Effective mass along ∇x from the ground state's density, in a square lattice with plane group p4

In the infinite continuum, H = −∇² + (∇²√ρ)/√ρ has ground state √ρ, where

ρ = 1 − 0.2 C₁ − 0.2 C₂
C₁ = cos 2x + cos 2y
C₂ = cos(2x − y) + cos(x + 2y)

For small k along ∇x the lowest band is φ|k|². Bound φ = m/m*, which is also a mean-field condensate's superfluid fraction at this density.

Bounds are rounded outwards (lower ones down, upper ones up). Percentages come from the printed numbers.

For periodic u, the state √ρ exp(iκ(x + u)) has energy κ²J, where J = ⟨ρ|∇(x + u)|²⟩ is a mean over the cell. The best u is exact to order κ², so φ = min J. Subdivision and a term-by-term estimate prove 0.2 ≤ ρ ≤ 1.6, so φ ≥ 0.2. By Cauchy–Schwarz, any conserved current also gives a lower bound. A uniform one gives φ ≥ 1/⟨1/ρ⟩ ≥ 0.90, and straight streamlines (Leggett) the mean of each line's harmonic mean, φ ≥ 0.93. At fixed x, ρ averages to 1 − 0.2 cos 2x, so the best u(x) gives the harmonic mean of that, φ ≤ 0.980.

Any u has a residual r = ∇·ρ∇(x + u), and correcting it would lower J by exactly ⟨r (−∇·ρ∇)⁻¹ r⟩. Replacing ρ there by its extremes puts the minimum between J − R/0.2 and J − R/1.6, where R = ⟨r (−∇²)⁻¹ r⟩. These 18 waves are needed, with −∇²f = tf:

wave | t | mean square
f₁ = sin 2x | 4 | 1/2
f₂ = sin(2x − y) | 5 | 1/2
f₃ = sin(x + 2y) | 5 | 1/2
f₄ = sin x | 1 | 1/2
f₅ = sin y | 1 | 1/2
f₆ = sin(2x + y) | 5 | 1/2
f₇ = sin(x − 2y) | 5 | 1/2
f₈ = sin(2x + 2y) | 8 | 1/2
f₉ = sin(2x − 2y) | 8 | 1/2
f₁₀ = sin(3x + y) | 10 | 1/2
f₁₁ = sin(x − 3y) | 10 | 1/2
f₁₂ = sin(3x + 2y) | 13 | 1/2
f₁₃ = sin(2x − 3y) | 13 | 1/2
f₁₄ = sin 4x | 16 | 1/2
f₁₅ = sin(4x − y) | 17 | 1/2
f₁₆ = sin(x + 4y) | 17 | 1/2
f₁₇ = sin(4x − 2y) | 20 | 1/2
f₁₈ = sin(2x + 4y) | 20 | 1/2

∇x·∇C₁ = −2 f₁ and ∇x·∇C₂ = −2 f₂ − f₃. So u = 0 has r = 0.4 f₁ + 0.4 f₂ + 0.2 f₃ and R = 0.4²×(1/2)/4 + 0.4²×(1/2)/5 + 0.2²×(1/2)/5 ≈ 0.04000, giving 0.800 ≤ φ ≤ 0.975, which gains nothing from below. Next vary u in f₁, f₂ and f₃.

−∇·(C₁∇f₁) = 2 f₈ + 2 f₉ + 4 f₁₄
−∇·(C₂∇f₁) = f₇ + 3 f₁₂ + 4 f₁₅
−∇·(C₁∇f₂) = −(1/2) f₅ + (3/2) f₆ + (7/2) f₁₃ + (9/2) f₁₅
−∇·(C₂∇f₂) = (5/2) f₁₀ + (5/2) f₁₁ + 5 f₁₇
−∇·(C₁∇f₃) = (1/2) f₄ − (3/2) f₇ + (7/2) f₁₂ + (9/2) f₁₆
−∇·(C₂∇f₃) = (5/2) f₁₀ − (5/2) f₁₁ + 5 f₁₈

With coefficients c₁, c₂ and c₃, J = 1 − 0.4 c₁ − 0.4 c₂ − 0.2 c₃ + 2 c₁² + 2.5 c₂² + 2.5 c₃². Near its minimum, u = 0.1 f₁ + 0.08 f₂ + 0.04 f₃ has J ≈ 0.96000 and
r = 0.004 f₄ − 0.008 f₅ + 0.024 f₆ + 0.008 f₇ + 0.04 f₈ + 0.04 f₉ + 0.06 f₁₀ + 0.02 f₁₁ + 0.088 f₁₂ + 0.056 f₁₃ + 0.08 f₁₄ + 0.152 f₁₅ + 0.036 f₁₆ + 0.08 f₁₇ + 0.04 f₁₈.
Then R ≈ 0.0020401 (its largest parts being 33% from f₁₅, 15% from f₁₂ and 9.8% from f₁₄), so 0.9497 ≤ φ ≤ 0.9588. The best u has the symmetry of ∇x·∇ρ, and all such waves up to a cutoff give:

symmetrized waves in u | J ≤ | φ ≥ | φ ≤ | width/(1 − φ) | time
10 with t ≤ 5 | 0.9599 | 0.9499 | 0.9587 | 21% | 0.6 ms
22 with t ≤ 13 | 0.9591 | 0.9525 | 0.9583 | 14% | 0.7 ms
50 with t ≤ 32 | 0.95750 | 0.95709 | 0.95745 | 0.84% | 1 ms
112 with t ≤ 72 | 0.957379 | 0.957356 | 0.957377 | 0.049% | 1 ms
248 with t ≤ 157 | 0.95737162 | 0.95737124 | 0.95737158 | 0.00080% | 3 ms

So 1.04452651 ≤ m*/m ≤ 1.04452689. Second order in ρ − 1 gives 1 − 0.04000, which is provably too high, by about 6.2% of 1 − φ.

Changing the modulation gives:

ρ | second order | certified φ
1 − 0.1 C₁ − 0.1 C₂ | 0.9900 | [0.9898, 0.9899]
1 − 0.2 C₂ | 0.9800 | [0.9795, 0.9796]
1 − 0.2 C₁ | 0.9800 | [0.9795, 0.9796]